The lowest energy per electron in the attractive Hubbard model on the sawtooth chain

Spin-½ electrons move on an infinite one-dimensional lattice with sites A and B in each cell. Each cell's bonds, with the far end's cell offset in brackets, are of two types:
  α (base): A–A(1)
  β (teeth): A–B, B–A(1)
Coordination numbers are 4 for A, and 2 for B.

  H = −Σ_bonds t T_ij + Σ_sites U d_i,

with T_ij = Σ_σ (c†_iσ c_jσ + h.c.), n_i = n_i↑ + n_i↓ and d_i = n_i↑ n_i↓. Here t = 1 and U = −4. What is the least x = x_c for which H + xN ≥ 0 at every electron number N? Then −x_c is the infimum of the energy per electron.

Bounds are rounded outwards (lower ones down, upper ones up), and Lanczos's values of Δ up; a tiny safety margin can shift even round values. Percentages come from the printed bounds.

A lower bound on x_c. A pair of energy Δ shows that x_c ≥ −Δ/2. At wave number k the one-electron levels solve ε² + (2 cos k)ε − 2 − 2 cos k = 0. Apply 2 c†_A↑ c†_A↓ + c†_B↑ c†_B↓, summed over the cells R with phase exp(ikR) at k = 0, to the empty lattice. Lanczos's recursion from this state has the diagonal elements −4, −33/17, ≈−1.6485, ≈−0.83897, ≈−1.2391 and squared couplings 13.6, 8733/1445, ≈6.1454, ≈8.8187. Numbers marked ≈ are rounded from exact fractions, which the later steps use. Two vectors give Δ = −101/34 − √(1225/1156 + 13.6) ≤ −6.7993, and further ones −7.2318, −7.3188 and −7.3489.
A larger basis has every configuration, up to translation, that H reaches in a few steps from a pair within one site. With 96 of them, the lowest Δ is about −7.360 at k = 0, −7.250 at π/6, −6.936 at π/3, −6.462 at π/2, −5.907 at 2π/3, −5.390 at 5π/6 and −5.106 at π. At k = 0 the proved bounds are:
steps | configurations | x_c is at least
1 | 8 | 3.4051
2 | 16 | 3.6243
3 | 24 | 3.6667
4 | 32 | 3.6766
6 | 48 | 3.6797
9 | 72 | 3.6799
12 | 96 | 3.6800
One electron at k = 0 has energy at most −3.2360, so x_c ≥ 3.236, which is no better.

An upper bound. Spread the terms of one cell of H + xN over equivalent places in a cluster operator h, or in several (I, II, …). The whole is then a positive sum of symmetric copies of these, so if the empty state is lowest in each, it is an exact ground state. The table has the least x for which this was proved, with each type of term's total shared equally and with the shares optimized. In equal sharing, each of several clusters counts once for every symmetric copy that it has per cell. Sites are named by position, so B1 is site B of cell 1.
row | sites | bonds | equal weights | optimized | excess over 3.68 | seconds
(a) | A0 B0; A0 A1 | 1β; 1α | 5.124 | 4.318 | 17% | <0.1
(b) | A0 B0 A1 | 1α 2β | 4.134 | 4.134 | 12% | <0.1
(c) | A0 B0 A1 B1 | 1α 3β | 4.177 | 4.058 | 10% | <0.1
(d) | A0 B0 A1 B1 A2 | 2α 4β | 4.150 | 3.896 | 5.9% | 0.1
(e) | A0 B0 A1 B1 A2 B2 | 2α 5β | 4.145 | 3.865 | 5.0% | 0.5
(f) | A0 B0 A1 B1 A2 B2 A3 | 3α 6β | 4.097 | 3.792 | 3.0% | 1

Row (a), with sites numbered from 1 as listed, has bonds β 12 in I and α 12 in II. At x = 4.32, take
  h on I = −2 T_12 + 0.421 d_1 − 4 d_2 + 0.928 n_1 + 4.32 n_2.
  h on II = −T_12 − 4.421(d_1 + d_2)/2 + 3.392(n_1 + n_2)/2.
With 1, 2, … electrons the lowest levels are all positive: about 0.002, 0.004, 4.02, 6.92 on I; 0.70, 0.002, 1.88, 2.36 on II. So x_c ≤ 4.32. The table's 4.318 has a separate certificate, not shown, with less rounded coefficients.

Row (b) has bonds α 13, β 12 23. At x = 4.14, take
  h = −T_13 − 2(T_12 + T_23)/2 − 4(d_1 + d_3)/2 − 4 d_2 + 4.14(n_1 + n_3)/2 + 4.14 n_2.
The levels are all positive: about 0.52, 0.008, 2.32, 3.50, 7.44, 8.56. So x_c ≤ 4.14. The table's 4.134 has a separate certificate.

Row (d) has bonds α 13 35, β 12 23 34 45. At x = 3.9, take
  h = −(T_13 + T_35)/2 − 0.404(T_12 + T_45)/2 − 1.596(T_23 + T_34)/2 − 0.875(d_1 + d_5)/2 − 3.125 d_3 − 4(d_2 + d_4)/2 + 1.17(n_1 + n_5)/2 + 2.73 n_3 + 3.9(n_2 + n_4)/2.
The levels are all positive: about 0.18, 0.004, 0.45, 0.65, 1.70, 2.21, 3.64, 4.05, 6.55, 7.60. So x_c ≤ 3.9. The table's 3.896 has a separate certificate.

Row (e) has bonds α 13 35, β 12 23 34 45 56. At x = 3.87, take
  h = −0.464 T_13 − 0.536 T_35 − 0.151 T_12 − 0.665 T_23 − 0.755 T_34 − 0.332 T_45 − 0.097 T_56 − 0.386 d_1 − 2.82 d_3 − 0.794 d_5 − 1.71 d_2 − 2.441 d_4 + 0.151 d_6 + 0.516 n_1 + 2.492 n_3 + 0.862 n_5 + 1.616 n_2 + 2.234 n_4 + 0.02 n_6.
The levels are all positive: about 0.002, 0.003, 0.03, 0.19, 0.63, 0.87, 1.92, 2.26, 3.74, 4.24, 6.56, 7.48. So x_c ≤ 3.87. The table's 3.865 has a separate certificate.

Row (f) is best, and equal weights reach only 4.097. Result: 3.68 ≤ x_c ≤ 3.792. So no larger complex can lie more than 0.112 per electron below the best of the trial states. The upper bound comes from row (f), by a separate certificate that is not shown.